Young-diagram inequalities for the SU(3) cross-coupled ladder

For each n ∈ ℤ, the sites aₙ and bₙ have three states (colours), P swaps two sites, and

H = Σₙ [4 [P(aₙ, aₙ₊₁) + P(bₙ, bₙ₊₁)] + 8 P(aₙ, bₙ) − 3 [P(aₙ, bₙ₊₁) + P(bₙ, aₙ₊₁)]].

Bound the ground-state energy per cell, e, in exact rationals.

Bounds and percentage ranges are rounded outwards (lower ends down, upper ends up). The gap and percentages come from the printed bounds.

Averaged over n, let x = ⟨P(aₙ, aₙ₊₁) + P(bₙ, bₙ₊₁)⟩/2, y = ⟨P(aₙ, bₙ)⟩ and z = ⟨P(aₙ, bₙ₊₁) + P(bₙ, aₙ₊₁)⟩/2, so that e = 8x + 8y − 6z. A block here is two groups of sites, with one coupling inside each and one between them. The sum P(A) of all swaps in a group equals Σ(column − row) over the boxes of its Young diagram, which has at most three rows and is written by row lengths. The swaps across are P(A; B) = P(A ∪ B) − P(A) − P(B), and α⊗β → γ gives the diagrams of A, B and A ∪ B. A block's lowest level, averaged over its images under the lattice's symmetries, is a linear inequality on the means, and a linear program combines these.

Single bonds give x ≥ −1, y ≥ −1 and z ≤ 1, so e ≥ −8 − 8 − 6 = −22.

Blocks of three sites:
- 2P(b₁, a₂; a₁) − P(b₁, a₂) is least for [11]⊗[1] → [111], at 2(−3 + 1) − (−1) = −3, tied with [2]⊗[1] → [21], so 2x + 2y − z ≥ −3 (the last optimum had −5).
Then e = 4(2x + 2y − z) − 2z ≥ −12 − 2 = −14. An optimal point is x = 0, y = −1, z = 1. Such blocks of four, five or six gain nothing in x, y and z alone.

All two-group blocks of up to six among seven consecutive sites (ordered a₁, b₁, a₂, …), with 7 unknowns, stay at −14.

From above, take products of antisymmetrized blocks. A swap is −1 inside one, and between blocks its mean is the chance of equal colours. Periods of 1, 2, 3 and 4 cells were searched.
- Single sites, repeated every two cells: give colour 1 to a₁, b₂ and colour 2 to b₁, a₂. Then x = 0, y = 0 and z = 1, so e ≤ −6.
- Pairs, repeated every two cells: antisymmetrize a₁b₁ in colours {1, 2} and a₂b₂ in colours {1, 3}. Then x = 1/4, y = −1 and z = 1/4, so e ≤ −15/2 = −7.5.
- Up to three sites: nothing lower was found.

Numerically, weighted clusters of 9 sites certify e ≥ −11.142 (4 s), and a matrix-product state of bond dimension 32 certifies e ≤ −10.962 (2 s). The gap between the rational bounds −14 and −15/2 is 6.50, about 45% of the best upper bound's depth below the infinite-temperature energy of 10/3. By the numerical bounds, the rational lower bound's own error is 43 to 47% of that gap.

The matrix-product state has x = −0.0528, y = −0.6468 and z = 0.8941 (uncertified). Its excess over −14 is the sum of each inequality's slack times its multiplier:

inequality | slack | multiplier | product
2x + 2y − z ≥ −3 | 0.7067 | 4 | 2.8268
z ≤ 1 | 0.1059 | 2 | 0.2118

These products, from the rounded means, add up to 3.0386.